Bounds on the addition energy of the Petersen graph in the Hubbard model

The 10 sites have one orbital each, and the 15 bonds are 1–2–3–4–5, 1–5, 1–6, 2–7, 3–8, 4–9, 5–10, 6–8, 6–9, 7–9, 7–10 and 8–10. The Hamiltonian is H = −t Σ hᵢⱼ + U Σ nᵢ↑nᵢ↓, where hᵢⱼ = Σσ (c†ᵢσ cⱼσ + h.c.) hops along a bond. Here t = 1 and U = 8, so energies are in units of t.

E(N) is the lowest energy of this finite lattice model with N electrons and any spin. We bound Δ = E(9) + E(7) − 2E(8).

Bounds are rounded outwards (lower ones down, upper ones up, after a tiny safety margin that can shift even round values). Differences and percentages come from the printed numbers.

The one-electron levels are −3, −1 (five times) and 2 (four times), so eight free electrons leave an open shell, with six in the five orbitals at −1.

energy | N = 7 | N = 8 | N = 9 | second difference
free electrons | −11.000 | −12.000 | −13.000 | 0.000
least interaction energy | 0 | 0 | 0 | 0
best determinant found (upper bounds) | −6.912 | −5.686 | −4.406 | 0.054
Lanczos vector (upper bounds) | −8.300 | −7.091 | −5.806 | 0.076

The Lanczos vectors have spins 5/2, 2 and 1/2. To prove Δ > 0, lower bounds on E(7) and E(9) must add up to more than 2×(−7.091) = −14.182. For each N we minimize ⟨H⟩ over moments for which ⟨A†B⟩ is a positive semidefinite matrix and ⟨A†(Σnᵢ − N)⟩ = 0, averaging over the 120 permutations of the sites that preserve H, and verify the dual solution in interval arithmetic. For N = 7 and 9 every multiplet has a member with total Sᶻ = ½, so that is fixed too. At odd N, operators that lead to an impossible sector are set to annihilate the state. Rung 0 draws A and B from 1, cᵢσ, nᵢ, nᵢ↑nᵢ↓, cᵢ↑cᵢ↓ and the spins Sᵢ, and each later rung adds a family, all together with adjoints, spin-rotated images and i ↔ j.

rung | added | most moments | seconds | E(7) ≥ | E(8) ≥ | E(9) ≥ | Δ ≥ | Δ ≤
0 | – | 23 | 0.1 | −11.001 | −12.001 | −13.001 | −9.820 | 9.896
1 | nᵢ↓cᵢ↑ on the 10 sites | 31 | 0.1 | −10.279 | −10.011 | −8.268 | −4.365 | 5.916
2 | Sᶻᵢcⱼ↑ + S⁻ᵢcⱼ↓ on the 15 bonds | 58 | 0.2 | −9.055 | −8.331 | −7.150 | −2.023 | 2.556
3 | Sᶻᵢcₖ↑ + S⁻ᵢcₖ↓ on the 30 pairs i, k two bonds apart | 145 | 1.2 | −8.810 | −8.212 | −6.913 | −1.541 | 2.318
4 | nᵢcⱼ↑ on the 15 bonds | 202 | 2.8 | −8.786 | −8.171 | −6.862 | −1.466 | 2.236
5 | Sᶻᵢ(nⱼ↓ − ½)cⱼ↑ + S⁻ᵢ(nⱼ↑ − ½)cⱼ↓ on the 15 bonds | 273 | 4.2 | −8.564 | −7.743 | −6.576 | −0.958 | 1.380
6 | c†ᵢσ cⱼσ′ and cᵢσ cⱼσ′ on the 15 bonds | 301 | 5.1 | −8.553 | −7.720 | −6.559 | −0.930 | 1.334
7 | three-site density matrices, ρ ⪰ 0 on the 30 connected triples | 341 | 5.7 | −8.535 | −7.691 | −6.535 | −0.888 | 1.276

No rung decides the sign of Δ, which the trial states put at 0.076. The last brackets on the three energies are 0.235, 0.600 and 0.729 wide, which makes that on Δ 2.164 wide, or 2847% of the trial states' |Δ|.

Rung 7 gives these bounds when it is told less about the sector.

rung 7 with | E(7) ≥ | E(8) ≥ | E(9) ≥ | Δ ≥ | Δ ≤
no condition on Sᶻ | −8.537 | −7.691 | −6.549 | −0.904 | 1.276
only ⟨Σnᵢ⟩ = N | −8.541 | −7.691 | −6.551 | −0.910 | 1.276

These are some of the last rung's uncertified moments, with the symmetry-averaged trial states' in brackets.

moment | N = 7 | N = 8 | N = 9
⟨n₁⟩ | 0.700 (0.700) | 0.800 (0.800) | 0.900 (0.900)
Σ⟨nᵢ↑nᵢ↓⟩ | 0.135 (0.150) | 0.231 (0.235) | 0.336 (0.328)

Around other electron numbers, rung 7 gives:

N | E(N) ≥ | E(N) ≤ | Δ ≥ | trial Δ | Δ ≤
4 | −7.275 | −7.131 | – | – | –
5 | −8.055 | −7.792 | −0.311 | 0.230 | 0.756
6 | −8.620 | −8.223 | −0.144 | 0.354 | 1.148
7 | −8.535 | −8.300 | 0.289 | 1.286 | 1.756
8 | −7.691 | −7.091 | −0.888 | 0.076 | 1.276
9 | −6.535 | −5.806 | −0.399 | 0.645 | 2.103
10 | −4.320 | −3.876 | 2.512 | 3.558 | 4.446
11 | 1.295 | 1.612 | −0.565 | 0.002 | 0.636
12 | 6.979 | 7.102 | – | – | –